Order of two Bloch levels at H in a body-centred cubic lattice with space group I23

A particle in the infinite continuum has H = −∇² + V, with

V = 3 C₁
C₁ = sin 3x sin y sin 2z + cyclic

Lengths are in units of a/2π and energies of (2πħ/a)²/2m, for a cube of side a. Reciprocal vectors G = (h, j, l) have integer entries with h + j + l even, and |G|² = h² + j² + l².

At Bloch vector k = (1, 0, 0), sector A is even under (x, y, z) → (−x, y, −z), and odd under (−x, −y, z). Sector B is even under (−x, y, −z) and (−z, −x, y). Bound their lowest levels, E_A and E_B, and Δ = E_B − E_A. “+ cyclic” adds the two images, under x → y → z → x, of all the terms before it in its sum.

Bounds and percentage ranges are rounded outwards (lower limits down, upper ones up), and each term in a sum's upper bound is rounded up. Percentages, and bounds on Δ for this V, come from the printed numbers.

Term by term V ≥ −(3×3) = −9, and subdividing the cell proves V ≥ v = −5.09.

Sector A has symmetrized waves of kinetic energy 1, 3, 3, …, of which seven are needed.

function | kinetic energy t | mean square
f₁ = sin y | 1 | 1/2
f₂ = sin 2x cos 2y sin z | 9 | 1/8
f₃ = sin x cos y sin 3z | 11 | 1/8
f₄ = sin 3x sin 2z | 13 | 1/4
f₅ = sin 3x cos 2y sin 2z | 17 | 1/8
f₆ = sin x cos 3y sin 3z | 19 | 1/8
f₇ = sin 2x cos 4y sin z | 21 | 1/8

C₁f₁ = (1/2) f₂ + (1/2) f₃ + (1/2) f₄ − (1/2) f₅ − (1/2) f₆ − (1/2) f₇
Vf₁ = 1.5 f₂ + 1.5 f₃ + 1.5 f₄ − 1.5 f₅ − 1.5 f₆ − 1.5 f₇

So f₁ has energy θ = 1, and squared couplings (after normalization) w₂ = 1.5²/4 = 0.5625, w₃ = 1.5²/4 = 0.5625, w₄ = 1.5²/2 = 1.125, w₅ = 1.5²/4 = 0.5625, w₆ = 1.5²/4 = 0.5625 and w₇ = 1.5²/4 = 0.5625. Orthogonal to f₁, H ≥ t + v ≥ 3 − 5.09 = −2.09. By the Schur complement, any E below −2.09 with Σ w/(t + v − E) ≤ θ − E is a lower bound. At E = −2.1 the sum is 0.5625/6.01 + 0.5625/8.01 + 1.125/10.01 + 0.5625/14.01 + 0.5625/16.01 + 0.5625/18.01 ≤ 0.094 + 0.071 + 0.113 + 0.041 + 0.036 + 0.032 = 0.387, and θ − E = 3.1, so E_A ≥ −2.1. Temple's inequality gives nothing from f₁, since −2.09, the bound on the sector's second level, doesn't exceed θ. V averages 0 in f₄, so f₁ + u f₄ has energy (1 + 1.5 u + 6.5 u²)/(1 + 0.5 u²), and u = −0.12 gives E_A ≤ 0.91.

Sector B starts at t = 1, 3, 3, …, of which six are needed.

function | t | mean square
g₁ = cos x + cos y + cos z | 1 | 3/2
g₂ = sin 2x sin 2y sin z + cyclic | 9 | 3/8
g₃ = sin 3x sin y sin z + cyclic | 11 | 3/8
g₄ = sin 3x sin 2y sin 2z + cyclic | 17 | 3/8
g₅ = sin 3x sin 3y sin z + cyclic | 19 | 3/8
g₆ = sin 4x sin y sin 2z + cyclic | 21 | 3/8

C₁g₁ = (1/2) g₂ + (1/2) g₃ + (1/2) g₄ + (1/2) g₅ + (1/2) g₆
Vg₁ = 1.5 g₂ + 1.5 g₃ + 1.5 g₄ + 1.5 g₅ + 1.5 g₆

Here θ = 1, and w₂ = 1.5²/4 = 0.5625, w₃ = 1.5²/4 = 0.5625, w₄ = 1.5²/4 = 0.5625, w₅ = 1.5²/4 = 0.5625 and w₆ = 1.5²/4 = 0.5625. E must stay below 3 − 5.09 = −2.09. At E = −2.1 the sum is 0.5625/6.01 + 0.5625/8.01 + 0.5625/14.01 + 0.5625/16.01 + 0.5625/18.01 ≤ 0.094 + 0.071 + 0.041 + 0.036 + 0.032 = 0.274, and θ − E = 3.1, so E_B ≥ −2.1. Temple fails, as −2.09 ≤ θ. V averages 0 in g₂, so g₁ + u g₂ has energy (1 + 0.75 u + 2.25 u²)/(1 + 0.25 u²), and u = −0.19 gives E_B ≤ 0.94.

So far −3.01 ≤ Δ ≤ 3.04, which leaves the order open. Now let P project on a sector's n functions of least kinetic energy, listed above or not. Ritz's upper bound ignores the rest. Schur's lower bound keeps the couplings to them, but lowers V to −5.09 among them. Aronszajn's lowers W = V + 5.09 ≥ 0 to WP(PWP)⁻¹PW, and also bounds the second level, which Temple's inequality needs.

sector | n | Ritz (upper) | Schur | Aronszajn | Temple | (upper − best lower)/splitting | time
A | 1 | 1.00 | −2.10 | −2.10 | no bound | 3435% | 5 ms
A | 3 | 1.00 | −0.29 | −0.17 | no bound | 1297% | 6 ms
A | 9 | 1.00 | 0.44 | 0.50 | −2.12 | 554% | 7 ms
A | 22 | 0.88 | 0.58 | 0.60 | −0.99 | 310% | 12 ms
A | 58 | 0.6857 | 0.6825 | 0.6826 | 0.6312 | 3.4% | 29 ms
A | 145 | 0.68374 | 0.68287 | 0.68289 | 0.66396 | 0.94% | 0.1 s
A | 212 | 0.683052 | 0.682959 | 0.682960 | 0.680253 | 0.10% | 0.2 s
B | 1 | 1.00 | −2.10 | −2.10 | no bound | 3435% | 5 ms
B | 3 | 1.00 | −0.38 | −0.20 | no bound | 1330% | 5 ms
B | 8 | 0.93 | 0.68 | 0.70 | −0.81 | 255% | 6 ms
B | 18 | 0.804 | 0.763 | 0.764 | 0.394 | 44% | 7 ms
B | 43 | 0.77389 | 0.77316 | 0.77317 | 0.75644 | 0.80% | 13 ms
B | 100 | 0.7732500 | 0.7732452 | 0.7732452 | 0.7730514 | 0.0053% | 35 ms
B | 223 | 0.77324559 | 0.77324556 | 0.77324555 | 0.77324429 | 3.3×10⁻⁵% | 0.1 s

Hence 0.09019356 ≤ Δ ≤ 0.09028559, and A is lower. The table's percentages take the splitting as 0.090239575. Among all the levels at this k (uncertified), E_A is shared by bands 1 to 3.

First-order perturbation theory gives Δ = 0, missing the splitting. Second order gives 1 − 0.5625/8 − 0.5625/10 − 1.125/12 − 0.5625/16 − 0.5625/18 − 0.5625/20 ≈ 0.6852 for A, which is provably too high, by 2.3% to 2.5% of |Δ|. For B it gives 1 − 0.5625/8 − 0.5625/10 − 0.5625/16 − 0.5625/18 − 0.5625/20 ≈ 0.7789, which is provably too high, by about 6.3% of |Δ|.

With λV in place of V, the two unrounded second-order sums predict Δ ≈ 0.09375 λ².

λ | predicted | certified Δ
−1 | 0.0938 | [0.0901, 0.0903]
0.25 | 0.00586 | [0.00584, 0.00585]
0.5 | 0.0234 | [0.0232, 0.0233]
1 | 0.0938 | [0.0901, 0.0903]
2 | 0.375 | [0.317, 0.319]
4 | 1.50 | [0.361, 0.403]